Choosing moments to bound the energy of an acyclic C₁₄H₁₆ hydrocarbon in the Pariser–Parr–Pople model

The molecule is C₁₄H₁₆, with the SMILES C=CC=C(C=C)C(C=C)=C(C=C)C=C. Its 14 carbons, numbered in that order, have one π orbital each, and the 13 bonds are 1–2–3–4–5–6, 7–8–9, 10–11–12, 13–14, 4–7, 7–10 and 10–13. The Hamiltonian is H = −t Σ hᵢⱼ + U Σ nᵢ↑nᵢ↓ + Σ Vᵢⱼ(nᵢ − 1)(nⱼ − 1), where hᵢⱼ = Σσ (c†ᵢσ cⱼσ + h.c.) hops along a bond. Here t = 2.4 eV and U = 11.26 eV. The geometry is idealized as flat, with bonds of 1.4 Å and 120° angles; 1–2–3–4, 2–3–4–7, 7–4–5–6, 3–4–7–10, 4–7–8–9, 4–7–10–11, 7–10–11–12 and 7–10–13–14 are trans. The last sum has each pair of atoms once. At r Å apart, Vᵢⱼ is Ohno's form U/√(1 + (Ur/14.4)²) rounded to 0.01 eV, which at the shortest distances gives 7.59 eV at 1.40 Å, 5.25 eV at 2.425 Å and 4.68 eV at 2.80 Å.

E₀ is the lowest energy of this finite lattice model with 14 π electrons. Which of nine families of constraints raise a lower bound on it most?

Bounds are rounded outwards (lower ones down, upper ones up), and in the table of candidates, shares between 1.5% and 2% are rounded down. Unless stated otherwise, gaps and percentages come from the printed numbers.

The Hückel levels are ±5.449, ±4.248, ±3.256, ±2.888, ±2.400, ±1.439 and ±0.610 eV, so 14 free electrons close a shell below a gap of 1.220 eV, at a total of −40.58 eV. With the interaction, the best determinant found, which breaks spin symmetry with |n↑ − n↓| up to 0.48, gives E₀ ≤ −26.440 eV, and a matrix-product state of bond dimension 200 gives E₀ ≤ −28.606 eV. Their difference, 2.166 eV, serves as the correlation energy.

A ground state makes the matrix ⟨A†B⟩ positive semidefinite for A, B in any list of operators, and has ⟨A†(Σnᵢ − 14)⟩ = 0, so the least ⟨H⟩ under these conditions is a lower bound. The first list has 1, cᵢσ, nᵢ, nᵢ↑nᵢ↓, cᵢ↑cᵢ↓, the spins Sᵢ and their adjoints. Averaging over spin rotations and particle–hole conjugation leaves 427 unknown moments, and the bound is −40.580 eV, which up to rounding is no better than dropping the interaction. No state has the optimal moments found. They make atom 5 empty, single and double with probabilities p₀ = 0.000, p₁ = 1.000 and p₂ = 0.000, for which Cauchy–Schwarz limits √(⟨h₄₅⟩² + ⟨h₅₆⟩²) to √(8p₁)(√p₀ + √p₂) = 0.00, yet they have √(0.866² + 1.787²) = 1.99.

At atom 4 the equations of motion are
  [c₄↑, H] = −2.4c₃↑ − 2.4c₅↑ − 2.4c₇↑ + 11.26n₄↓c₄↑ + φc₄↑,
  [n₄↓c₄↑, H] = 11.26n₄↓c₄↑ + φn₄↓c₄↑ − 2.4(n₄↓c₃↑ − S⁻₄c₃↓ + c†₃↓c₄↑c₄↓) − 2.4(n₄↓c₅↑ − S⁻₄c₅↓ + c†₅↓c₄↑c₄↓) − 2.4(n₄↓c₇↑ − S⁻₄c₇↓ + c†₇↓c₄↑c₄↓),
where φ = 7.59(n₃ − 1) + 7.59(n₅ − 1) + 7.59(n₇ − 1) + 5.25(n₂ − 1) + … is the potential of the other atoms.
They suggest some of these nine candidates, each taken together with adjoints, spin-rotated images and i ↔ j:
- Hubbard operators: nᵢ↓cᵢ↑ on the 14 atoms
- bond hops: c†ᵢσ cⱼσ′ on the 13 bonds
- spin-dressed electrons: Sᶻᵢcⱼ↑ + S⁻ᵢcⱼ↓ on the 13 bonds
- charge-dressed electrons: nᵢcⱼ↑ on the 13 bonds
- spin twists: Sᵢ×Sⱼ on the 13 bonds
- assisted hops: Σσ (nᵢ,−σ − ½)c†ᵢσ cⱼσ on the 13 bonds
- distant spin dressings: Sᶻᵢcₖ↑ + S⁻ᵢcₖ↓ on the 15 pairs i, k two bonds apart
- distant charge dressings: nᵢcₖ↑ on the 15 pairs i, k two bonds apart
- two-site density matrices: ρ ⪰ 0 on the 13 bonds

Each round tries every candidate left. The table gives the share of the remaining gap that it closes, and the best is kept. A row ends when its family is kept, and too large means over 3500 moments. We stop after six rounds. Figures for sets whose bounds aren't printed use unrounded values.

candidate | round 1 | round 2 | round 3 | round 4 | round 5 | round 6
Hubbard operators | 60% | 1% | 2% | 4% | 18%
bond hops | 88%
spin-dressed electrons | 0% | 7% | 14%
charge-dressed electrons | 47% | 7% | 4% | 13%
spin twists | 0% | 0% | 6% | 1% | 1.6% | 1%
assisted hops | 36% | 11%
distant spin dressings | 0% | 0% | 4% | 4% | too large | too large
distant charge dressings | 0% | 0% | 0% | 4% | 10% | too large
two-site density matrices | 32% | 5% | 3% | 11% | 12% | 11%

round | added | moments | largest block | seconds for the kept set | E₀ ≥ | gap/correlation energy
1 | bond hops | 880 | 28 | 0.3 | −30.056 | 67%
2 | assisted hops | 1799 | 54 | 1.7 | −29.894 | 59%
3 | spin-dressed electrons | 2081 | 54 | 2.4 | −29.717 | 51%
4 | charge-dressed electrons | 2585 | 66 | 4.0 | −29.574 | 45%
5 | Hubbard operators | 2957 | 80 | 6.0 | −29.396 | 36%
6 | two-site density matrices | 2957 | 80 | 5.8 | −29.310 | 33%

The Hubbard operators work together with the charge-dressed electrons: they raise the bound by 0.041 eV in round 4, but by 0.178 eV in round 5. Once the bond hops are in, the gain from Hubbard operators falls from 7.228 eV to 0.020 eV. Leaving one family out of the final set multiplies its gap by 3.3 (bond hops), 1.12 (assisted hops), 1.44 (spin-dressed electrons), 1.31 (charge-dressed electrons), 1.21 (Hubbard operators) and 1.12 (two-site density matrices).

Here are some uncertified moments of the optima found, beside the trial state's. Some spin correlations are left out.

moment | round 1 | round 2 | round 6 | trial state
⟨n₁↑n₁↓⟩ | 0.138 | 0.145 | 0.140 | 0.149
⟨n₂↑n₂↓⟩ | 0.181 | 0.183 | 0.185 | 0.185
⟨n₃↑n₃↓⟩ | 0.168 | 0.168 | 0.172 | 0.176
⟨n₄↑n₄↓⟩ | 0.191 | 0.192 | 0.198 | 0.195
⟨n₅↑n₅↓⟩ | 0.179 | 0.179 | 0.184 | 0.183
⟨h₁₂⟩ | 1.550 | 1.577 | 1.553 | 1.644
⟨h₂₃⟩ | 1.050 | 1.016 | 0.994 | 0.878
⟨h₃₄⟩ | 1.290 | 1.296 | 1.300 | 1.389
⟨h₄₅⟩ | 0.900 | 0.891 | 0.814 | 0.757
⟨h₄₇⟩ | 1.022 | 1.014 | 0.913 | 0.784
⟨S₁·S₂⟩ | – | – | −0.375 | −0.408
⟨S₂·S₃⟩ | – | – | −0.171 | −0.126
⟨S₃·S₄⟩ | – | – | −0.273 | −0.295
⟨S₄·S₅⟩ | – | – | −0.108 | −0.090

The mean occupations per one-electron orbital, each rounded on its own, are:

level | round 1 | round 2 | round 6 | trial state
−5.449 | 1.983 | 1.982 | 1.983 | 1.975
−4.248 | 1.973 | 1.973 | 1.970 | 1.959
−3.256 | 1.961 | 1.963 | 1.945 | 1.932
−2.888 | 1.960 | 1.959 | 1.940 | 1.935
−2.400 | 1.956 | 1.953 | 1.929 | 1.930
−1.439 | 1.934 | 1.930 | 1.867 | 1.868
−0.610 | 1.855 | 1.851 | 1.675 | 1.732
0.610 | 0.145 | 0.149 | 0.325 | 0.268
1.439 | 0.066 | 0.070 | 0.134 | 0.132
2.400 | 0.044 | 0.047 | 0.071 | 0.070
2.888 | 0.039 | 0.041 | 0.060 | 0.065
3.256 | 0.039 | 0.037 | 0.055 | 0.068
4.248 | 0.027 | 0.027 | 0.030 | 0.041
5.449 | 0.017 | 0.018 | 0.017 | 0.025

With the multipliers checked in interval arithmetic, the families kept give −29.310 ≤ E₀ ≤ −28.606 eV. For the plain Hubbard model on the same graph, in units of t, here is the bracket with the first list and Hubbard operators, and the share of it that one more family closes.

model | Hubbard, U = 1t | Hubbard, U = 2t | Hubbard, U = 4t
E₀ ≤ | −13.721 | −11.149 | −7.627
E₀ ≥ | −13.935 | −11.746 | −8.752
bond hops | 0% | 5% | 10%
spin-dressed electrons | 55% | 56% | 55%
charge-dressed electrons | 25% | 22% | 19%
spin twists | 0% | 0% | 0%
assisted hops | 0% | 0% | 0%
distant spin dressings | 42% | 36% | 29%
distant charge dressings | 16% | 10% | 4%
two-site density matrices | 0% | 0% | 0%